A lower bound worked in full for the azide ion (N₃⁻) with N1–N2–N3 at 90°, (4e, 3o)

The model geometry is linear, with these bond lengths in Å: N1–N2, N2–N3 1.18. From there the angle N1–N2–N3 is set to 90°. H is the Coulomb Hamiltonian of 4 electrons in the 3 natural orbitals of a ¹A₁ CASSCF/cc-pVDZ solution, with 9 inner orbitals (5 a₁, 4 b₂) kept full.

Orbitals (C2v labels; main atomic weights):
1 (b₁): π(N–N); N2 2p 59%, N1/N3 2p 41%
2 (a₂): nonbonding π; N1/N3 2p 98%
3 (b₁): π*(N–N); N1/N3 2p 58%, N2 2p 40%

With E_pq = Σ_σ a†_pσ a_qσ, and leaving out the constant energy of the nuclei and inner orbitals, H = Σ h_pq E_pq + ½ Σ (pq|rs)(E_pq E_rs − δ_qr E_ps). The integrals below, rounded to whole millihartrees (mEh), define this finite model, whose lower bounds say nothing about the continuum. Those not related to them by permutation symmetry are zero.
h₁₁ = −1678, h₂₂ = −1240, h₃₃ = −1117, h₁₃ = 27
(11|11) = 531, (22|22) = 476, (33|33) = 486, (11|22) = 425, (11|33) = 483, (22|33) = 451
(12|12) = 89, (13|13) = 109, (23|23) = 132
(11|13) = −67, (12|23) = 101, (13|22) = 59, (13|33) = −14

Enclose its lowest singlet energy E by a trial state and a certificate short enough to check.

Energy bounds are rounded outwards (lower ones down, upper ones up), and floors on eigenvalues are rounded down. Gaps come from the printed energies.

The determinant Φ with occupations |220⟩ has E₀ = 2h₁₁ + 2h₂₂ + (11|11) + (22|22) + 4(11|22) − 2(12|12) = −3307. These orthogonal functions have its spin:
E₃₂²Φ/2, with coupling to Φ (23|23) = 132, lies −2h₂₂ + 2h₃₃ − (22|22) + (33|33) − 4(11|22) + 4(11|33) + 2(12|12) − 2(13|13) = 448 above it
E₃₁²Φ/2, with coupling to Φ (13|13) = 109, lies −2h₁₁ + 2h₃₃ − (11|11) + (33|33) − 4(11|22) + 4(22|33) + 2(12|12) − 2(23|23) = 1095 above it
On Φ and these, H − E₀ has the lower triangle [0; 132, 448; 109, 89, 1095]. The coefficients 1, −0.26, −0.08 give E ≤ −3307 − 45.0848/1.074 ≤ −3348.97. Full CI, which is numerically exact, gives E ≤ −3349.009, so the correlation energy E₀ − E is 42.009 mEh.

On 4 electrons, H is a sum over pairs of K = (h + h′)/3 + v, where h and h′ act on the pair's two electrons and v is their repulsion. A singlet has on average 3 singlet and 3 triplet pairs. Each costs at least K's lowest eigenvalue for its spin (the D condition). The normalized pair 11 has 2×(−1678)/3 + 531 = −587.7, and 12 has (−1678 − 1240)/3 + 425 ± 89. Here are K's blocks, as rounded lower triangles, each with a floor on its eigenvalues that was proved by exact elimination.
Singlet 11, 13, 22, 33: [−587.7; −82.0, −339.7; 89.0, 142.8, −350.7; 109.0, −7.1, 132.0, −258.7] ≥ −672.5
Singlet 12, 23: [−458.7; 169.0, −202.7] ≥ −542.8
Triplet 12, 23: [−636.7; 33.0, −466.7] ≥ −642.9
Triplet 13: at least −557.7
So E ≥ −3×672.5 − 3×642.9 = −3946.2, a gap of 1422% of the correlation energy.

Holes give the Q condition. The full shell has the Fock elements F₁₁ = −1678 + 531 + 2×425 − 89 + 2×483 − 109 = 471, F₂₂ = −1240 + 476 + 2×425 − 89 + 2×451 − 132 = 767, F₃₃ = −1117 + 486 + 2×483 − 109 + 2×451 − 132 = 996 and F₁₃ = −37, and the energy tr(h + F) = −1801. Its 2 holes have −F for h and the same repulsion, and form one singlet pair.
Singlet 11, 13, 22, 33: [−411.00; −42.43, −875.00; 89.00, 142.84, −1058.00; 109.00, 32.53, 132.00, −1506.00] ≥ −1548.01
Singlet 12, 23: [−724.00; 197.00, −1180.00] ≥ −1253.32
So E ≥ −1801 − 1548.01 = −3349.01, which is exact but for rounding, since any state of one pair is allowed.